An image state outside a metal in a parallel magnetic field

The image charge is 1, and its plane lies β = 1 behind the wall, so v = 0.25/(z + 1). In atomic units H = −½ d²/dz² + V on the continuum z > 0, with a hard wall at 0 and V = −v + 0.0008z², for B = 0.04 and an orbit centred on the wall. Enclose E, the second level.

Bounds are rounded outwards (lower ones down, upper ones up), and coefficients so as to lower each tangent and raise the parabola; even an exact value may get a small safety margin. Gaps and percentages come from the printed numbers.

Near 0, v ≈ 0.25 − 0.25z, and far out v ≈ 0.25/z − 0.25/z². Since V ≥ −0.25/z, the Coulomb level with one node, n = 2, gives E ≥ −0.25²/(2·2²) = −1/128. V is convex in 1/z, so it lies above its tangent at z = 6.4, 0.09373 − 0.6065/z. Hence E ≥ 0.09373 − 0.6065²/(2·2²) ≥ 0.04774. V is concave in z², so it lies below the parabola −0.03624 + 0.0009389z² that touches at z = 9. Its frequency is ω = √0.0018778, so E ≤ −0.03624 + 3.5ω ≤ 0.11543.

Some values, each from the unrounded v:
z | z·v | V | tangent | parabola
0.2 | 0.0417 | −0.208 | −2.94 | −0.0362
0.8 | 0.111 | −0.138 | −0.664 | −0.0356
2 | 0.167 | −0.0801 | −0.210 | −0.0325
4 | 0.200 | −0.0372 | −0.0579 | −0.0212
6 | 0.214 | −0.00691 | −0.00735 | −0.00244
8 | 0.222 | 0.0234 | 0.0179 | 0.0238
10 | 0.227 | 0.0573 | 0.0331 | 0.0577
20 | 0.238 | 0.308 | 0.0634 | 0.339
40 | 0.244 | 1.27 | 0.0786 | 1.47

Temple's E ≥ ⟨H⟩ − variance/(ρ − ⟨H⟩) needs a floor ρ under all but two levels. The tangent at z = 8.2, with n = 3, gives 0.1584 − 1.081²/(2·3²) ≥ 0.0934, which is below E. Counting nodes in a staircase below V gives ρ = 0.1855.

Lehmann's and Ritz's bounds from z (1 + αz)exp(−αz), with a geometric sequence of α chosen afresh in each row. The moments (uncertified) are Ritz's, and the variance is that of the mixture with the highest Temple bound. Gaps are relative to the last ⟨v⟩.
functions | first α | ratio | ⟨z⟩ | ⟨v⟩ | variance | lower | upper | gap/⟨v⟩ | seconds, given the α
2 | 0.39 | 1.2 | 8.06 | 0.0420 | 0.0027 | 0.076 | 0.115 | 1.1 | 0.01
3 | 0.46 | 1.2 | 8.28 | 0.0374 | 8.2e-4 | 0.0970 | 0.1070 | 0.27 | 0.01
4 | 0.5 | 1.2 | 8.32 | 0.0367 | 3.2e-4 | 0.1014 | 0.1055 | 0.11 | 0.02
6 | 0.4 | 1.2 | 8.12 | 0.0370 | 1.0e-4 | 0.10315 | 0.10396 | 0.022 | 0.02
9 | 0.5 | 1.2 | 8.08 | 0.0370 | 1.8e-5 | 0.103594 | 0.103686 | 0.0025 | 0.03
13 | 0.2 | 1.2 | 8.08 | 0.0370 | 9.8e-7 | 0.1036678 | 0.1036744 | 1.8e-4 | 0.04
18 | 0.1 | 1.2 | 8.08 | 0.0370 | 1.7e-7 | 0.1036721 | 0.1036738 | 4.6e-5 | 0.05

So 0.1036721 ≤ E ≤ 0.1036738. Half of the variance comes from z < 3.7 with two functions, and from z < 12 with 18. Relative to ⟨v⟩, the earlier lower bounds fall short of the best upper one by 301% (Coulomb) and 151% (tangent).

Varying β:
β | tangent | parabola | lower | upper
0.35 | 0.0444 | 0.11368 | 0.096588 | 0.096595
0.7 | 0.04637 | 0.11466 | 0.100905 | 0.100912
1 | 0.04774 | 0.11543 | 0.103672 | 0.103674
1.4 | 0.0492 | 0.1164 | 0.106579 | 0.106587
2.8 | 0.054 | 0.11922 | 0.113264 | 0.113273